Exactly solvable pieces for the SU(4) Heisenberg model on the frustrated bilayer dice lattice, J = (1, 1, 1, 1)

SU(4) spins, each with four colours, sit on the infinite frustrated bilayer dice lattice. Its 2D cell has six sites (A1, A2, B1 to B4), and B1(−1,0) is B1 shifted by (−1,0) cells. Each cell's 27 bonds form four symmetry classes:
class 1, J₁ = 1: A1–B1, A1–B1(−1,0), A1–B1(−1,1), A1–B2, A1–B2(−1,0), A1–B2(0,−1), A2–B3, A2–B3(−1,0), A2–B3(0,−1), A2–B4, A2–B4(−1,0), A2–B4(−1,1) (in a layer, making separate nets)
class 2, J₂ = 1: B1–B4, B2–B3 (rungs, making dimers)
class 3, J₃ = 1: A1–A2 (rungs, making dimers)
class 4, J₄ = 1: A1–B3, A1–B3(−1,0), A1–B3(0,−1), A1–B4, A1–B4(−1,0), A1–B4(−1,1), A2–B1, A2–B1(−1,0), A2–B1(−1,1), A2–B2, A2–B2(−1,0), A2–B2(0,−1) (diagonals between the layers, making separate nets)
H = Σ J Pᵢⱼ counts each bond once, and Pᵢⱼ swaps two sites' colours. Bound the ground-state energy per site, e.

Decimal bounds are rounded outwards (lower ones down, upper ones up). Gaps and percentages come from the printed numbers.

Let pₖ be the mean of ⟨P⟩ over class k. The classes have 2, 1/3, 1/6 and 2 bonds per site, so e = 2p₁ + (1/3)p₂ + (1/6)p₃ + 2p₄. An operator inequality on a small piece, averaged over its symmetry copies, constrains p₁, p₂, p₃ and p₄ in any state. Minimizing e under such constraints gives a lower bound. A piece's sites are numbered as listed. The sum C of all swaps within a set equals Σ (column − row) over the boxes of its Young diagram, which has at most four rows, and subsets' diagrams combine by the Littlewood–Richardson rule. Diagrams are given by row lengths, in the order of the C terms.

Single bonds allow −1 ≤ p₁, p₂, p₃, p₄ ≤ 1, so e ≥ −9/2, with the optimum p = (−1, −1, −1, −1).

Stars.
(a) On the twelve-arm star {A1, B1, B2, B3, B4, B1(−1,0), B2(−1,0), B2(0,−1), B3(−1,0), B3(0,−1), B4(−1,0), B1(−1,1), B4(−1,1)}, P₁₂+P₁₃+P₁₄+P₁₅+P₁₆+P₁₇+P₁₈+P₁₉+P₁,₁₀+P₁,₁₁+P₁,₁₂+P₁,₁₃ = C(1…13) − C(2…13) has minimum −3, at [4³,1] [4³] (C = 3, 6), [5,4,3,1] [5,4,3] (C = 6, 9), [5,5,2,1] [5,5,2] (C = 9, 12) and others, and next −2. Its six class-1 and six class-4 bonds give 6p₁ + 6p₄ ≥ −3, which the last optimum's −12 violates.
(b) On the 13-arm star {A1, A2, B1, B2, B3, B4, B1(−1,0), B2(−1,0), B2(0,−1), B3(−1,0), B3(0,−1), B4(−1,0), B1(−1,1), B4(−1,1)}, the sum of the 13 swaps = C(1…14) − C(2…14) has minimum −3, at [5,4,4,1] [5,4,4] (C = 7, 10), [5,5,3,1] [5,5,3] (C = 9, 12), [6,4,3,1] [6,4,3] (C = 11, 14) and others, and next −2. Its six class-1, one class-3 and six class-4 bonds give 6p₁ + p₃ + 6p₄ ≥ −3, which the last optimum's −13 violates.
By p₂ ≥ −1, (a) and (b), e = (1/3)p₂ + (1/6)(6p₁ + 6p₄) + (1/6)(6p₁ + p₃ + 6p₄) ≥ −1/3 − 1/2 − 1/2 = −4/3, now at p = (−1/2, −1, 0, 0).

Simplices gain nothing, as p = (−1/2, −1, 0, 0) still satisfies all 3 inequalities kept for these pieces, which aren't listed here.

Complete multipartite pieces.
(c) On the complete bipartite graph of 2 + 12 sites {A1, A2, B1, B2, B3, B4, B1(−1,0), B2(−1,0), B2(0,−1), B3(−1,0), B3(0,−1), B4(−1,0), B1(−1,1), B4(−1,1)}, the sum of the 24 swaps = C(1…14) − C(3…14) − C(1,2) has minimum −6, at [4³,2] [4³] [2] (C = 1, 6, 1), [5,4,3,2] [5,4,3] [2] (C = 4, 9, 1), [5,5,2,2] [5,5,2] [2] (C = 7, 12, 1) and others, and next −5. Its twelve class-1 and twelve class-4 bonds give 12p₁ + 12p₄ ≥ −6, which the last optimum's −6 just meets.
They gain nothing, as p = (−1/2, −1, 0, 0) still satisfies all 11 inequalities kept for these pieces. The others aren't listed here.

Pieces with weighted inner bonds gain nothing, as p = (−1/2, −1, 0, 0) still satisfies all 160 inequalities kept for these pieces, which aren't listed here.

Trial states give upper bounds.
A group of n sites, antisymmetrized in n colours, has P = −1 inside. Between groups of n and m sites with s colours in common, ⟨P⟩ = s/(nm).
Colour {A1, B2(0,−1), B3(0,−1)} with 1,2,3, {A2, B1, B4} with 1,2,4, {B2, B3, A1(0,1)} with 2,3,4 and {A2(0,1), B1(0,1), B4(0,1)} with 1,3,4, and repeat by (1,0) and (1,−2). Then p₁ = (4 × (−1) + 18 × 2/9 + 2 × 1/3)/24 = 1/36, p₂ = −1, p₃ = 2/9 and p₄ = (4 × (−1) + 18 × 2/9 + 2 × 1/3)/24 = 1/36, so e ≤ −5/27 < −0.1851.
Colour {A1, A2, B1(−1,0), B4(−1,0)} with 1,2,3,4 and {B2, B3} with 1,2, and repeat in every cell. Then p₁ = (2 × (−1) + 10 × 1/4)/12 = 1/24, p₂ = −1, p₃ = −1 and p₄ = (2 × (−1) + 10 × 1/4)/12 = 1/24, so e ≤ −1/3 < −0.3333.
Random colours have e = 9/8, and the second state gains 35/24 on that.

Each row keeps the pieces above it, except in the last column. Gaps run from the exact fractions above to the −1/3 of the second state, relative to that gain.
pieces added | inequalities kept for these pieces (the strongest for each left side) | e ≥ | gap | e ≥ from these and single bonds
single bonds | 8 | −4.5000 | 286% | −4.5000
stars | 25 | −1.3334 | 69% | −1.3334
simplices | 3 | −1.3334 | 69% | −4.5000
complete multipartite pieces | 11 | −1.3334 | 69% | −1.5000
pieces with weighted inner bonds | 160 | −1.3334 | 69% | −2.3096
The last column also rests on:
  6p₁ − p₂ + 6p₄ ≥ −7, from weights 2 (1–3, 1–4, 1–5, 2–3, 2–4, 2–5) and −1 (1–2) on the 5-site piece {B1, B4, A1, A2, A1(1,0)}
  6p₁ + p₂ + 3p₄ ≥ −5, from weights 1 (1–2, 1–3, 1–4, 1–5, 1–6, 1–7, 1–8, 5–6, 5–7, 5–8) on the 8-site piece {B1, A1, A1(1,0), A1(1,−1), B4, A2, A2(1,0), A2(1,−1)}
  3p₁ + p₂ + 6p₄ ≥ −5, from weights 1 (1–2, 1–3, 1–4, 1–5, 1–6, 1–7, 1–8, 5–6, 5–7, 5–8) on the 8-site piece {B1, A2, A2(1,0), A2(1,−1), B4, A1, A1(1,0), A1(1,−1)}
  6p₁ + p₂ + 3p₃ + 6p₄ ≥ −8, from weights 1 (1–2, 1–3, 1–4, 1–5, 1–6, 1–7, 1–8, 2–3, 2–4, 2–5, 2–6, 2–7, 2–8, 3–4, 5–6, 7–8) on the 8-site piece {B1, B4, A1, A2, A1(1,0), A2(1,0), A1(1,−1), A2(1,−1)}
  for complete multipartite pieces, e = (1/3)p₂ + (1/6)p₃ + (1/6)(12p₁ + 12p₄) ≥ −1/3 − 1/6 − 1 = −3/2
  for pieces with weighted inner bonds, e = (5/126)(6p₁ − p₂ + 6p₄) + (10/63)(6p₁ + p₂ + 3p₄) + (10/63)(3p₁ + p₂ + 6p₄) + (1/18)(6p₁ + p₂ + 3p₃ + 6p₄) ≥ −5/18 − 50/63 − 50/63 − 4/9 = −97/42
Of the inequalities kept in all rows together, 192 aren't printed above, as no bound in the table needs them.

So −1.3334 ≤ e ≤ −0.3333. The second state leaves slack 0 in p₂ ≥ −1, 7/2 in (a) and 5/2 in (b). Multiplied by 1/3, 1/6 and 1/6, that is 0%, 58% and 42% of the gap of 1.

With unweighted pieces alone, the bound depends on the number of colours as follows:
colours | inequalities that decide | e ≥
2 | 6p₁ + 6p₄ ≥ −1 (twelve-arm star); p₁ + p₂ + p₄ ≥ 0 (triangle); p₁ + p₃ + p₄ ≥ 0 (triangle) | −1/4
3 | 3p₁ + p₂ + 3p₄ ≥ −2 (seven-arm star); 6p₁ + p₃ + 6p₄ ≥ −2 (13-arm star) | −1
4 | p₂ ≥ −1 (bond); 6p₁ + 6p₄ ≥ −3 (twelve-arm star); 6p₁ + p₃ + 6p₄ ≥ −3 (13-arm star) | −4/3
5 | p₂ ≥ −1 (bond); 6p₁ + 6p₄ ≥ −4 (twelve-arm star); 6p₁ + p₃ + 6p₄ ≥ −4 (13-arm star) | −5/3
6 | p₂ ≥ −1 (bond); 6p₁ + 6p₄ ≥ −5 (twelve-arm star); 6p₁ + p₃ + 6p₄ ≥ −5 (13-arm star) | −2
8 | p₂ ≥ −1 (bond); 6p₁ + p₃ + 6p₄ ≥ −7 (13-arm star); 12p₁ + 12p₄ ≥ −12 (complete bipartite graph of 2 + 12 sites) | −5/2